Stark shift of methyl thiocyanate at 80 kV/cm

Treat methyl thiocyanate (SMILES CSC#N) as a rigid rotor with principal axes a, b and c, ignoring nuclear spin. Its calculated dipole (B3LYP/def2-SVPD) is 4.28 D along the a axis and 0.46 D along the b axis. With no angular momentum about the field, a state is a function of the field's direction n = (x, y, z) in the frame (a, b, c). In GHz, with its rounded rotational constants, a coupling of 0.5034 per D·kV/cm and L = −i n×∇ on the unit sphere,

H = 16 L_x² + 4.03 L_y² + 3.29 L_z² − 172x − 19y.

Bound its lowest eigenvalue E, and how well 80 kV/cm orients the dipole. All claims are about this model, not about experiment.

Bounds, including derived ones and any figure marked "at least", are rounded outwards (lower ones down, upper ones up), and the field term's minimum is rounded down. Gaps and percentages come from the printed bounds.

The field term alone gives E ≥ −173.047. To use the kinetic energy, take Barta's bound E ≥ min Hψ/ψ with ψ = exp(k·n). The linear part of this local energy is (7.32k_x − 172)x + (19.29k_y − 19)y, when k_z = 0, and the rest is −16(n×k)_x² − 4.03(n×k)_y² − 3.29(n×k)_z². Cancelling the linear part, with k ≈ (23.5, 0.985, 0), proves E ≥ −2241, worse than before. The better choice k = (4.3, 0.36, 0) has

Hψ/ψ ≈ −140.524x − 12.056y − 0.426x² + 10.186xy − 60.832y² − 76.588z².

Add 76.59(x² + y² + z² − 1), which is zero, and complete the squares:

76.16(x + 0.06687y − 0.9225)² + 15.42(y − 0.08623)² + 0.0017z² − 141.522.

Done in exact fractions, this gives E ≥ −141.53.

From above, k = (4.8, 0.4, 0) has |⟨n⟩| = coth 2|k| − 1/(2|k|) = 0.89619316, with |k| = 4.8166378, and energy (0.89619316/4.8166378)(3.66·4.8² + 9.645·0.4² − 172·4.8 − 19·0.4). Hence E ≤ −139.049.

For a convergent ladder, keep the spherical harmonics up to J, and within the rest replace the field term by its minimum, about −173.047. That lowers H and leaves only shell J + 1 coupled; higher shells lie above 3.29(J + 2)(J + 3) − 173.047. At J = 0 the coupled levels solve E = −172²/[3(−165.7 − E)] − 19²/[3(−153.8 − E)], the rest of shell 1 lies at −153.0, and the bound is the least of all these.

J | lower | Ritz (upper) | gap/|E| | time
0 | −213 | 0 | 153% | 5 ms
1 | −202 | −96 | 76% | 5 ms
2 | −183 | −125 | 42% | 6 ms
3 | −159 | −135 | 17% | 7 ms
4 | −141.9 | −138.4 | 2.5% | 7 ms
5 | −139.27 | −139.00 | 0.19% | 9 ms
6 | −139.108 | −139.089 | 0.014% | 10 ms
7 | −139.09879 | −139.09785 | 0.00068% | 20 ms
8 | −139.09840 | −139.09835 | 3.6×10⁻⁵% | 20 ms
9 | −139.09839 | −139.09837 | 1.4×10⁻⁵% | 30 ms

So the exponentials miss E by 1.7% from below and 0.035% from above, and the ladder passes them at J = 5 and J = 6. Second-order perturbation theory, −(172²/7.32 + 19²/19.29)/3 = −1353, is too low by at least 1200. Harmonic libration about the field, with quanta 33.74 and 38.01, gives half their sum less 173.047, or −137.2, too high by at least 1.8. Taken alone, the dipole along a gives [−138.40, −138.39] and the dipole along b gives [−5.3098, −5.3097]; their sum is too low by at least 4.6.

E is concave in the field, and its slope against the relative field is −√(172² + 19²)⟨cos⟩, for the angle between dipole and field. At 79.2 and 80.8 kV/cm it is at least −137.54786 and −140.64981, against at most −139.09837 midway. So (−137.54786 + 139.09837)/0.01 ≤ √(172² + 19²)⟨cos⟩ ≤ (−139.09837 + 140.64981)/0.01, and for methyl thiocyanate ⟨cos⟩ lies in [0.89600, 0.89655]. The last Ritz state has ⟨n⟩ = (0.894, 0.074, 0), uncertified, for a dipole along (0.994, 0.11, 0). The next eigenvalue of this H, 7.32 above E without a field, lies in [−93.39000, −93.38997] by the last row's matrices, which is 45.7083 to 45.7085 above it.

Gaps and ratios use the printed bounds unless stated. Intermediate decimals and uncertified values are each rounded from full precision. The comparisons with E use the table's best bounds, which are tighter than the worked exponentials'.